The hyperfine ground state of a donor with 87 nuclei

A spin 1/2, S₁, has H = Σ A S₁·I (model values, MHz) with 1 × ²⁰⁹Bi (I = 9/2, A = 20), 4 × ²⁹Si (I = 1/2, A = 15), 4 × ²⁹Si (I = 1/2, A = 12), 6 × ²⁹Si (I = 1/2, A = 10), 12 × ²⁹Si (I = 1/2, A = 8), 12 × ²⁹Si (I = 1/2, A = 4), 24 × ²⁹Si (I = 1/2, A = 3) and 24 × ²⁹Si (I = 1/2, A = 1). Bound the lowest energy E₀.

Bounds are rounded outwards (lower ones down, upper ones up), term by term in the sums for δ. Errors come from the printed bounds.

E₀ is at least the sum of the minima of H's parts, and for spins a ≤ b a dot product lies between −a(b+1) and ab. Nucleus by nucleus, E₀ ≥ −20×(1/2)×(9/2 + 1) − 4×15×(1/2)×(1/2 + 1) − 4×12×(1/2)×(1/2 + 1) − 6×10×(1/2)×(1/2 + 1) − 12×8×(1/2)×(1/2 + 1) − 12×4×(1/2)×(1/2 + 1) − 24×3×(1/2)×(1/2 + 1) − 24×1×(1/2)×(1/2 + 1) = −361.

Call the groups' total spins S₂ to S₉. A star of bonds has no sign problem, so by Perron–Frobenius the ground state has each at its largest size, K = 9/2 for S₂, 4×1/2 = 2 for S₃, 4×1/2 = 2 for S₄, 6×1/2 = 3 for S₅, 12×1/2 = 6 for S₆, 12×1/2 = 6 for S₇, 24×1/2 = 12 for S₈ and 24×1/2 = 12 for S₉. Lieb–Mattis gives its total spin, S = |9/2 + 2 + 2 + 3 + 6 + 6 + 12 + 12 − 1/2| = 47. The collinear state gives E₀ ≤ −(1/2)×(20×9/2 + 15×2 + 12×2 + 10×3 + 8×6 + 4×6 + 3×12 + 1×12) = −147, and group by group E₀ ≥ −20×(1/2)×(9/2 + 1) − 15×(1/2)×(2 + 1) − 12×(1/2)×(2 + 1) − 10×(1/2)×(3 + 1) − 8×(1/2)×(6 + 1) − 4×(1/2)×(6 + 1) − 3×(1/2)×(12 + 1) − 1×(1/2)×(12 + 1) = −183.5.

Slice the couplings into nested layers, each with one coupling to a sum of spins S(…):
  5 S₁·S₂ ≥ −5×(1/2)×(9/2 + 1) = −13.75
  3 S₁·S(2,3) ≥ −3×(1/2)×(13/2 + 1) = −11.25
  2 S₁·S(2,3,4) ≥ −2×(1/2)×(17/2 + 1) = −9.5
  2 S₁·S(2,3,4,5) ≥ −2×(1/2)×(23/2 + 1) = −12.5
  4 S₁·S(2…6) ≥ −4×(1/2)×(35/2 + 1) = −37
  S₁·S(2…7) ≥ −1×(1/2)×(47/2 + 1) = −12.25
  2 S₁·S(2…8) ≥ −2×(1/2)×(71/2 + 1) = −36.5
  S₁·S(2…9) ≥ −1×(1/2)×(95/2 + 1) = −24.25
So E₀ ≥ −157.

For spin 1/2 and A > 0 the ground state has every group up and the central spin down, mixed with single flip-flops. Its energy is −ΣAK/2 − δ, where the secular equation reads δ = Σ A²K/(2ΣAK + 2δ − A). Here 2ΣAK = 588 and A²K = 20²×9/2 = 1800, 15²×2 = 450, 12²×2 = 288, 10²×3 = 300, 8²×6 = 384, 4²×6 = 96, 3²×12 = 108, 1²×12 = 12. The right side falls with δ, so upper and lower bounds alternate, starting from half the largest A:
  δ ≤ 10 gives δ ≥ 1800/588 + 450/593 + 288/596 + 300/598 + 384/600 + 96/604 + 108/605 + 12/607 ≥ 3.061 + 0.758 + 0.483 + 0.501 + 0.64 + 0.158 + 0.178 + 0.019 = 5.798
  δ ≥ 5.798 gives δ ≤ 1800/579.596 + 450/584.596 + 288/587.596 + 300/589.596 + 384/591.596 + 96/595.596 + 108/596.596 + 12/598.596 ≤ 3.106 + 0.77 + 0.491 + 0.509 + 0.65 + 0.162 + 0.182 + 0.021 = 5.891
  δ ≤ 5.891 gives δ ≥ 1800/579.782 + 450/584.782 + 288/587.782 + 300/589.782 + 384/591.782 + 96/595.782 + 108/596.782 + 12/598.782 ≥ 3.1046 + 0.7695 + 0.4899 + 0.5086 + 0.6488 + 0.1611 + 0.1809 + 0.02 = 5.8834
  δ ≥ 5.8834 gives δ ≤ 1800/579.7668 + 450/584.7668 + 288/587.7668 + 300/589.7668 + 384/591.7668 + 96/595.7668 + 108/596.7668 + 12/598.7668 ≤ 3.1047 + 0.7696 + 0.49 + 0.5087 + 0.649 + 0.1612 + 0.181 + 0.0201 = 5.8843
So E₀ ≥ −(588/4 + 5.8843) = −152.8843, and E₀ ≤ −152.8834.

From above, couple spins of sizes a and b to c (a ⊗ b → c), step by step. In a coupled state Sᵢ acts as gᵢS(X) (projection theorem), with g = 1 at first. Joining X to Y adds the energy G times the product S(X)·S(Y), where G = Σ A gᵢgⱼ over the bonds between them:
  Align S(2…6) to 35/2: g = 4/35 for spin 2, 6/35 for spin 3, 9/35 for spin 9/2 and 12/35 for spin 6.
  Align S(7,8,9) to 30: g = 1/5 for spin 6 and 2/5 for spin 12.
  S₁ with S(2…6), 1/2 ⊗ 35/2 → 17: product (306 − 0.75 − 323.75)/2 = −9.25, G = 20×(9/35) + 15×(4/35) + 12×(4/35) + 10×(6/35) + 8×(12/35) = 444/35, energy −4107/35; g scales by (0.75 − 9.25)/306 = −1/36 and 37/36.
  S(1…6) with S(7,8,9), 17 ⊗ 30 → 47: product (2256 − 306 − 930)/2 = 510, G = 4×(−1/36)×(1/5) + 3×(−1/36)×(2/5) + 1×(−1/36)×(2/5) = −1/15, energy −34.
So E₀ ≤ −4107/35 − 34 = −5297/35, with S = 47.

Diagonalizing 9 states certifies −152.8840 ≤ E₀ ≤ −152.8839 MHz. Measured from the upper end, and relative to the 5.8839 that it gains below the collinear state, the errors are 3537% for nuclei, 520% for groups, 70% for layers, <0.01% for δ's lower bound on E₀ and 26% for the coupled state. At total Sᶻ = 47, ⟨Sᶻ⟩ ≈ −0.480 for S₁, 4.489 for S₂, 1.997 for S₃, 1.998 for S₄, 2.998 for S₅, 5.998 for S₆, 5.999 for S₇, 11.999 for S₈ and 12.000 for S₉, which add up to it apart from rounding.